Second-order bounds on the dipole moment μ_z of HSCu

HSCu lies in the yz plane, with z pointing from S to Cu and H on the +y side. It has S–H = 1.36 Å, S–Cu = 2.14 Å and ∠HSCu = 93°. Ĥ is the Coulomb Hamiltonian of 6 electrons (40 more are frozen) in 10 orbitals: 16a′² 17a′² 6a″² of Hartree–Fock (RHF) in def2-TZVP, and the span of their 7 most occupied MP2 natural virtuals. Its rounded integrals define a finite-basis problem, not the continuum one. Energies are in Eh, with totals counted from E(RHF) = −2037.078 Eh. The Fock levels are 16a′ −0.462 (57% on S), 17a′ −0.346 (80% on S), 6a″ −0.318 (98% on S), 18a′ 0.347, 19a′ 0.403, 7a″ 0.501, 20a′ 0.502, 8a″ 0.591, 21a′ 0.595 and 9a″ 0.641. Percentages are uncertified weights of orbitals on atoms and, below, of vectors in excitations i → a of the RHF determinant (only the largest are listed).

ψ is the lowest of 2510 ¹A′ states (in Cs), and A is the dipole moment μ_z, Σqz over all charges q, about the centre of nuclear charge (in D). Operators are projected on these states. Enclose ⟨A⟩ in ψ with a width quadratic in the error of the trial states φ: the normalized Møller–Plesset wavefunctions through a given order. A sharp floor under the second level may be used. Bounds are rounded outwards. Widths are taken from the printed bounds; other table entries, intermediate steps and diagnostics use unrounded values.

As exceptions, shares of the width and ratios quoted in the text come from the printed numbers. The bound s on the sine of φ's angle to ψ is rounded up.

The one-electron matrix of A has the rounded eigenvalues −0.14, 2.39, 2.66, …, 7.5, 8.76, 8.96, and the frozen electrons add −23.82. Filling the unrounded ones from either end with 3 pairs gives A₋ = −14 ≤ A ≤ A₊ = 26.7. The second ¹A′ level (71% 17a′ → 18a′), rounded down, is β = 0.336. A verified Cholesky factorization of Ĥ − β plus a rank-one term proves that only ψ lies below it (this step needs the whole matrix, and is not timed below). Let E and a be the means in φ, r = (Ĥ − E)φ, σ = ‖r‖ and f = (A − a)φ. By Temple and Eckart, the sine of φ's angle to ψ is at most s = σ/√(σ² + (β − E)²).

For x ⊥ φ, subtracting [Ĥ, |x⟩⟨φ| − |φ⟩⟨x|] from A leaves ⟨A⟩ unchanged since ψ is an eigenstate (the hypervirial theorem). In φ, the mean becomes a′ = a − 2⟨r, x⟩ and the spread ρ = ‖f − Kx‖, where K is Ĥ − E projected off φ. Splitting ψ along and across φ then puts ⟨A⟩ between a′ ∓ 2sρ + s²(A∓ − a′ ∓ 2σ‖x‖), and solving Kx ≈ f removes the term linear in s.

Order 3 has E = −0.0898 and σ = 0.009799, so s = 0.009799/√(0.009799² + 0.4258²) ≈ 0.0231. It has a = 5.9661, ‖f‖ = 5.842 and ⟨r, f⟩ = 0.000582. On f, K has mean 0.71321 and root mean square 0.72674, so the best multiple is x = (0.71321/0.72674²) f = 1.35 f, with ρ = 5.842×√(1 − (0.71321/0.72674)²) ≈ 1.12. With x minimizing ρ among m vectors f, Kf, …:
m | ms | ρ | ‖x‖ | a′ | 2sρ | lower | upper
0 | – | 5.84 | 0 | 5.9661 | 0.269 | 5.68 | 6.25
1 | 18 | 1.12 | 7.89 | 5.9645 | 0.0516 | 5.90 | 6.03
2 | 39 | 0.564 | 8.38 | 5.9638 | 0.0259 | 5.927 | 6.001
4 | 60 | 0.145 | 8.69 | 5.9636 | 0.00667 | 5.946 | 5.982
8 | 90 | 0.0132 | 8.74 | 5.9636 | 0.000606 | 5.952 | 5.976
16 | 130 | 6.29×10⁻⁵ | 8.74 | 5.9636 | 2.90×10⁻⁶ | 5.952 | 5.975

At m = 8 the bounds are 5.9636 − 0.000606 − 0.000529×(19.96 + 0.17) and 5.9636 + 0.000606 + 0.000529×(20.74 + 0.17). The two terms in ρ are then 5.0% of the width, against 94% at m = 0. The last x is 49% 17a′ → 18a′, 16% 6a″ → 7a″ and 9.3% 16a′ → 20a′, and its largest contributions to a′ − a are −0.0030 (17a′ → 18a′), −0.0012 (6a″ → 7a″) and 0.00073 (17a′ → 21a′).

Diagonalization gives 5.963644, from which these errors are counted. Each row uses the first m within 15% of its best width, and the last column divides its width by 0.0789, the distance from RHF's 5.8847 to the uncertified true 5.9636 (A₋ or A₊ marks a bound no better than that):
φ | dimension | σ | s | error of a | of the last a′ | width at m = 0 | m used | lower | upper | relative width
RHF | 1 | 0.364 | 0.736 | −0.079 | −0.0029 | 41 | 2 | −11 | 24 | 440
order 1 | 133 | 0.0978 | 0.227 | −0.048 | −0.0019 | 7.6 | 4 | 4.7 | 7.3 | 33
order 2 | 1518 | 0.0316 | 0.0741 | 0.0085 | −0.00013 | 2.1 | 8 | 5.84 | 6.09 | 3.2
order 3 | 2510 | 0.00980 | 0.0231 | 0.0024 | −1.5×10⁻⁵ | 0.57 | 8 | 5.952 | 5.976 | 0.30
order 4 | 2510 | 0.00322 | 0.00756 | −0.00051 | −4.0×10⁻⁷ | 0.19 | 8 | 5.9623 | 5.9650 | 0.034
order 6 | 2510 | 0.000353 | 0.000829 | 4.9×10⁻⁵ | 2.1×10⁻⁸ | 0.020 | 16 | 5.963630 | 5.963659 | 0.00037

From order 1 to order 6, s falls 270-fold, the plain width 380-fold and the corrected one 90000-fold. The RHF value, 5.8846667, is first excluded by order 3, and order 6 proves that correlation in this space raises ⟨A⟩ by 0.078963 to 0.078993 D. ⟨A⟩ is positive, as order 1 is the first to prove. Of the uncertified shift, 0.0789, changes of occupation (chiefly 16a′ −0.029, 17a′ −0.045, 6a″ −0.048, 18a′ +0.026 and 7a″ +0.020) supply 0.0147. The other 0.0642 is off-diagonal, A_pq times the density matrix, with its largest terms from 17a′–18a′ (2×2.82×0.00726 ≈ 0.041), 18a′–19a′ (2×2.32×0.00475 ≈ 0.022) and 16a′–18a′ (2×0.300×(−0.0319) ≈ −0.019).

Changing S–Cu from 2.14 Å, with new orbitals, order 6 gives:
S–Cu | RHF | range | s | m | ρ | a′ | lower | upper
1.90 Å | 5.179 | [−13.7, 27.1] | 0.00077 | 16 | 4.3×10⁻⁵ | 5.281656 | 5.281644 | 5.281670
2.40 Å | 6.739 | [−15.9, 25.7] | 0.0011 | 16 | 4.1×10⁻⁵ | 6.769208 | 6.769183 | 6.769230
2.60 Å | 7.443 | [−17, 25.8] | 0.0014 | 16 | 4.9×10⁻⁵ | 7.422303 | 7.422258 | 7.422336

So ⟨A⟩ rises at each step from 1.90 Å to 2.60 Å.